Saturation field of competing exchange on a bond-depleted simple cubic lattice, J = (1, −3, 1, 1)

Spins 1/2 sit on an infinite simple cubic lattice with 4/15 of its bonds removed. Its 3D cell has five sites (A, B1 to B4), and A(1,0,0) is A shifted by (1,0,0) cells. Each cell's eleven bonds form four symmetry classes:
class 1, J₁ = 1: A–A(1,0,0) (making chains)
class 2, J₂ = −3: B1–B2(0,1,0), B1–B3, B2–B4(0,−1,0), B3–B4 (making squares)
class 3, J₃ = 1: A–B1, A–B2, A–B3(0,0,−1), A–B4(0,−1,−1) (making four-arm stars)
class 4, J₄ = 1: B1–B4(0,0,−1), B2–B3 (making dimers)
H = Σ J Sᵢ·Sⱼ − h Σ Sᶻᵢ counts each bond once, with ħ = 1. Bound h*, the least h at which the fully polarized state is a ground state.

Bounds are rounded outwards (lower ones down, upper ones up). Gaps come from the printed bounds.

Let p₁, p₂, p₃, p₄ average the singlet projector Π = 1/4 − S·S by class, and n average ν = 1/2 − Sᶻ. A cell's energy exceeds the polarized state's by −p₁ + 12p₂ − 4p₃ − 2p₄ + 5hn. Since 0 ≤ Πᵢⱼ ≤ νᵢ + νⱼ, and the antiferromagnetic couplings sum to 6 at A and 2 at B1, h* ≤ 6.

Give a magnon, or one flipped spin, the amplitudes u = 7, −1, −1, −1, −1 on A, B1, B2, B3, B4, changing sign with each step along the first axis. A bond's Π is then (Δu)²/2, and by class Σ(Δu)² is 196, 0, 4 × 8² = 256 and 0. So h* ≥ (196 + 256)/(2 × 53) = 226/53 > 4.264.

This optimized state lies below the polarized one for h under its entry, by interval arithmetic.
state | h* ≥
one magnon, with Bloch phases (180°, 0°, 0°) per cell | 4.265
A search for compact bound states of two, three or four magnons found none that beats one magnon.

Spread the coefficients of −p₁ + 12p₂ − 4p₃ − 2p₄ + 5hn over a cluster to make an operator W, perhaps with added terms whose weights cancel over equivalent places. If W ≥ 0, then summing its symmetry copies shows that no state lies below the polarized one, so h* ≤ h. Here is one of 12 clusters tried with tuned weights, the best trade-off of bound and simplicity in its size range:
I, a square with two of its ten neighbours: A, B1, B3, B2, A(1,0,0), A(−1,0,0)
The table has the best h at which a search by Newton's method certified each, to 0.001, with the number of free weights in brackets.
cluster | sites | equal weights | tuned weights | added pair terms | added three-site terms | gap relative to 4.265 | seconds
I | 6 | 8.192 | 4.266 (4) | 4.266 (8) | 4.266 (15) | 0.023% | 0.6

At h = 4.27, number the sites of I from 1 to 6 and share out these weights evenly:
Π, class 1, total −1: −1 over 1–5, 1–6
Π, class 2, total 12: 12 over 2–3
Π, class 3, total −4: −2 over 1–2; −2 over 1–4
Π, class 4, total −2: −2 over 3–4
ν, A sites, total 4.27: 3.27 over 1; 1 over 5, 6
ν, B sites, total 17.08: 8.5 over 2; 0 over 3; 8.58 over 4
With 1 to 6 flipped spins, W's lowest levels are 0.0015, 0.36, 1.8, 4.0, 11, 21. Interval Cholesky factorization proves W ≥ 0.0015 outside the polarized state, where it vanishes, so h* ≤ 4.27. The table's 4.266 comes from a separate certificate at that h, with the weights tuned to seven decimals.

The best upper bound is the table's entry for I with tuned weights, whose certificate isn't printed. So 4.265 ≤ h* ≤ 4.266. The two sides are only 0.001 apart.